Weighted clusters for the transverse-field Ising ferromagnet on the plaquette square lattice, J = (−0.2, −1), h = 2.5

Spins 1/2 with Pauli matrices X, Y, Z sit on the infinite plaquette square lattice. Its 2D cell has four sites (A1 to A4), and A2(0,−1) is A2 shifted by (0,−1) cells. Each cell's eight bonds form two symmetry classes:
class 1, J₁ = −0.2: A1–A2, A1–A4, A2–A3, A3–A4 (making squares)
class 2, J₂ = −1: A1–A2(0,−1), A1–A4(−1,0), A2–A3(−1,0), A3–A4(0,1) (making squares)
H = Σ J ZᵢZⱼ − h Σ Xᵢ counts each bond once, with h = 2.5. Bound the ground-state energy per site, e.

Bounds are rounded outwards (lower ones down, upper ones up). Gaps and percentages come from the printed numbers.

Let z₁, z₂ be the means of ⟨ZZ⟩ over each class and x that of ⟨X⟩ over the sites. Then e = −0.2 z₁ − z₂ − 2.5 x. A site's X term anticommutes with its half of its bonds, of norm 1.2. Their squares add, so e ≥ −√(2.5² + 1.2²) ≥ −2.7731.

Any state bounds e from above. These repeat a unit along the given cell vectors, perhaps with commuting or disjoint gates on top, so that interval arithmetic can evaluate them on the infinite lattice.
optimized unit | repeated by | e ≤
four unentangled spins | (1,0) (0,1) | −2.5 + 10⁻⁶
four spins with 8 commuting gates exp(−iθSᶻSᶻ), one a bond, in local axes | (1,0) (0,1) | −2.5998
one 16-site cluster | (2,0) (1,−2) | −2.6082
one 16-site cluster joined by three 4-site gates | (2,0) (1,−2) | −2.6100

For Anderson's cluster bound, spread one cell's total couplings, −0.8 for z₁, −4 for z₂ and −10 for x, over the matching terms in a cluster, to make an operator W. Averaged over its symmetry copies, ⟨W⟩ = 4e in the ground state, so e ≥ λ/4 for its lowest eigenvalue λ. The weights can be tuned, and other terms added with weights that cancel over equivalent places, since neither changes that average. These are five of 38 clusters tried with tuned weights, each the best trade-off of bound and simplicity in its size range, except III, picked as a weaker contrast:
I, A1 with its four neighbours and one further site: A1, A2(0,−1), A4(−1,0), A3(−1,−1), A2, A4
II, A1 with its four neighbours and three further sites: A1, A2(0,−1), A4(−1,0), A3(−1,−1), A2, A4, A2(−1,−1), A4(−1,−1)
III, a square with four of its eight neighbours: A1, A2, A3(−1,0), A4(−1,0), A3, A4, A1(−1,0), A2(−1,0)
IV, A1 with its four neighbours and five further sites: A1, A2(0,−1), A4(−1,0), A3(−1,−1), A2, A4, A3(−1,0), A3(0,−1), A1(−1,0), A1(0,−1)
V, a class-2 square with its eight neighbours: A1, A2(0,−1), A3(−1,−1), A4(−1,0), A2, A4, A1(−1,0), A1(0,−1), A3(−1,0), A3(0,−1), A2(−1,−1), A4(−1,−1)

The table has certified lower bounds on e, with the number of free weights in brackets. The gap is from a row's best bound to the best trial state's energy, relative to that energy's magnitude, 2.6100.
cluster | sites | bonds by class | equal weights | tuned weights | added pair terms | added three-site terms | gap | seconds
I | 6 | 2+4 | −2.6813 | −2.6197 (4) | −2.6189 (9) | −2.6189 (21) | 0.34% | 0.2
II | 8 | 4+4 | −2.7463 | −2.6171 (2) | −2.6155 (5) | −2.6155 (10) | 0.21% | 0.4
III | 8 | 8+2 | −2.8571 | −2.6988 (3) | −2.6988 (7) | −2.6988 (16) | 3.4% | 0.4
IV | 10 | 6+6 | −2.6907 | −2.6140 (9) | −2.6128 (47) | not run | 0.11% | 4
V | 12 | 8+8 | −2.6663 | −2.6129 (2) | −2.6128 (4) | not run | 0.11% | 3
On IV, tuned weights close 95% of the gap from −2.6907 and added pair terms 1.5%. The 6 sites of I beat the 8 of III by 0.0799.

Number the sites of I from 1 to 6. Each row's terms share its weight evenly.
for | terms | equal weight | mean in a ground state of that W | tuned weight
z₁ | 1–5, 1–6 | −0.8 | 0.135 | −0.8
z₂ | 1–2, 1–3 | −2 | 0.370 | −3.1
z₂ | 2–4, 3–4 | −2 | 0.367 | −0.9
x | 1 | −5/3 | 0.866 | −5.7
x | 2, 3 | −10/3 | 0.879 | −3.7
x | 4 | −5/3 | 0.880 | −0.5
x | 5, 6 | −10/3 | 0.990 | −0.1
Equal weights let x be 0.866 on site 1 but 0.990 on the equivalent site 5. Tuning gives these two terms the weights −5.7 and −0.050, and both means become 0.941 in a mixture of the tuned W's lowest states. With these rounded weights, interval Cholesky factorization proves W ≥ −10.4794, so e ≥ −2.6199. The table's −2.6197 comes from a separate certificate, with the weights tuned to seven decimals.

That optimum still tells apart operators that the lattice makes equivalent. Added terms equalize the set below, the best of up to four tried, using one of the five further free weights.
added terms | mean beforehand | weight
Z₁Z₄ | 0.130 | −0.18
Z₂Z₃ | 0.163 | 0.18
The seven earlier weights are now −0.8, −3.25, −0.75, −6.42, −2.74, −0.71, −0.13. With this rounding, W ≥ −10.4756, so e ≥ −2.6189, a gain of 0.001.

The best lower bound is the table's entry for IV with added pair terms, whose certificate isn't printed. So −2.6128 ≤ e ≤ −2.6100, which is 0.1100 to 0.1128 below the unentangled state's −2.5. Quantum Monte Carlo on 1024 sites at temperature 1/10 gives an uncertified −2.6095 ± 0.0007, which is 0.0005 above the upper bound, but within its error of it.
uncertified mean | optimum of cluster IV | best trial state | difference × coefficient in e
z₁ | 0.0716 | 0.0438 | 0.0056
z₂ | 0.2303 | 0.2231 | 0.0072
x | 0.9473 | 0.9513 | −0.0100
The last column adds up to 0.0028, which is cluster IV's gap.

Retuning cluster IV, without added terms, at other values of h gives these bounds, beside its uncertified means:
h | e ≥ | z₁ | z₂ | x
1 | −1.4169 | 0.78 | 0.80 | 0.46
1.5 | −1.7259 | 0.36 | 0.50 | 0.77
2 | −2.1502 | 0.15 | 0.32 | 0.90
3 | −3.0924 | 0.06 | 0.18 | 0.97
3.5 | −3.5779 | 0.04 | 0.15 | 0.98
4.5 | −4.5596 | 0.03 | 0.12 | 0.99
Used as a trial state at another h, the original ground state has energy e + (−x)(h − 2.5), which can't be below that row's bound. Since e ≤ −2.6100, h = 3 gives x ≤ (−3.0924 + 2.6100)/(−0.5) ≤ 0.965 and h = 2 gives x ≥ (−2.1502 + 2.6100)/0.5 ≥ 0.919.